Four electrons on a sphere around a monopole

Four electrons move on a continuous sphere of radius R = 0.2 bohr, pierced evenly by three flux quanta (all Landau levels, no Zeeman term). In units of R and ħ²/mR², and with kinetic momenta π, H = Σ½πᵢ² + ΣV over six pairs, with V = 0.2/r along the chord r. E is the lowest level with S = 1, L = 2.

Bounds are rounded outwards (lower ones down, upper ones up). Gaps come from the printed numbers.

Shells l = 3/2, 5/2, 7/2, 9/2, … have energies 0.75, 3.25, 6.75, 11.25, … This symmetry first occurs in the configuration (3/2)⁴, and has 1, 5, 9, 4, 8, 18, 2, … multiplets at kinetic energies 3, 5.5, 8, 9, 10.5, 11.5, 13, … So r ≤ 2 gives E ≥ 3 + 6 × 0.1 = 3.6.

In Legendre polynomials 1/r = ΣPₖ and r = 4/3 − (4/5)P₁ − (4/21)P₂ − (4/45)P₃ − … By exchange symmetry and angular momentum J, that state and the first of some other symmetries have these numbers of pairs.
pair | J | ⟨1/r⟩ = ⟨P₀⟩ + ⟨P₁⟩ + … | ⟨r⟩ | S = 1, L = 2 | S = 1, L = 1 | S = 1, L = 3 | S = 2, L = 0
(3/2)², antisymmetric | 0 | 1 − 3/5 + 1/5 − 1/35 = 4/7 | 16/9 | 1 | 1/2 | 1/2 | 1
(3/2)², antisymmetric | 2 | 1 − 3/25 − 3/25 − 1/175 = 132/175 | 2288/1575 | 3 | 7/2 | 7/2 | 5
(3/2)², symmetric | 1 | 1 − 11/25 + 1/25 + 3/175 = 108/175 | 176/105 | 3/5 | 13/10 | 3/10 | 0
(3/2)², symmetric | 3 | 1 + 9/25 + 1/25 + 1/1225 = 1716/1225 | 2288/2205 | 7/5 | 7/10 | 17/10 | 0
For S = 1, L = 2, first order is 3 + 0.2 × (0.5714 + 2.2629 + 0.3703 + 1.9611), so E ≤ 4.034. Bazley's V ≥ Π(ΠV⁻¹Π)⁻¹Π, with Π projecting on this configuration, puts 1/⟨r⟩ for ⟨1/r⟩, giving 3 + 0.2 × (0.5625 + 2.0651 + 0.3580 + 1.3492) ≈ 3.867. The untouched levels start at 5.5, so E ≥ 3.866.

Projecting V + c on all products under a kinetic cut leaves the others above cut − 6c. For example 1/(V + 2.9) ≈ 0.324 − 0.0177P₁ − 0.0155P₂ − 0.0138P₃ − … Against Rayleigh–Ritz there, relative to the Coulomb shift 1.02:
cut | multiplets | c | lower | upper | gap | time
8 | 6 | 0.6 | 3.968 | 4.027 | 5.8% | 40 ms
10.5 | 19 | 1 | 3.986 | 4.023 | 3.6% | 0.12 s
14 | 49 | 1.6 | 3.995 | 4.022 | 2.6% | 0.27 s
17.5 | 107 | 2.2 | 4.000 | 4.021 | 2.1% | 0.70 s
22 | 216 | 2.9 | 4.003 | 4.021 | 1.8% | 2.7 s
At the last cut c = 0 would give 3.979. Altogether 4.003 ≤ E ≤ 4.021. In the trial state's main configurations, the projected (and trial) state has weight 0.997 (0.997) in (3/2)⁴ and 0.002 (0.003) in (3/2)³(5/2), and its pairs average P₁ ≈ −0.131 (−0.132), P₂ ≈ −0.020 (−0.021) and P₃ ≈ −0.007 (−0.008).

The same method encloses those other symmetries' lowest levels.
symmetry | first in | first order | lowest level | against E
S = 1, L = 1 | (3/2)⁴ | 3 + 0.2 × (0.2857 + 2.6400 + 0.8023 + 0.9806) ≈ 3.942 | [3.923, 3.935] | 0.068 to 0.098 below
S = 1, L = 3 | (3/2)⁴ | 3 + 0.2 × (0.2857 + 2.6400 + 0.1851 + 2.3814) ≈ 4.098 | [4.058, 4.082] | 0.037 to 0.079 above
S = 2, L = 0 | (3/2)⁴ | 3 + 0.2 × (0.5714 + 3.7714) ≈ 3.869 | [3.86663, 3.86716] | 0.13584 to 0.15437 below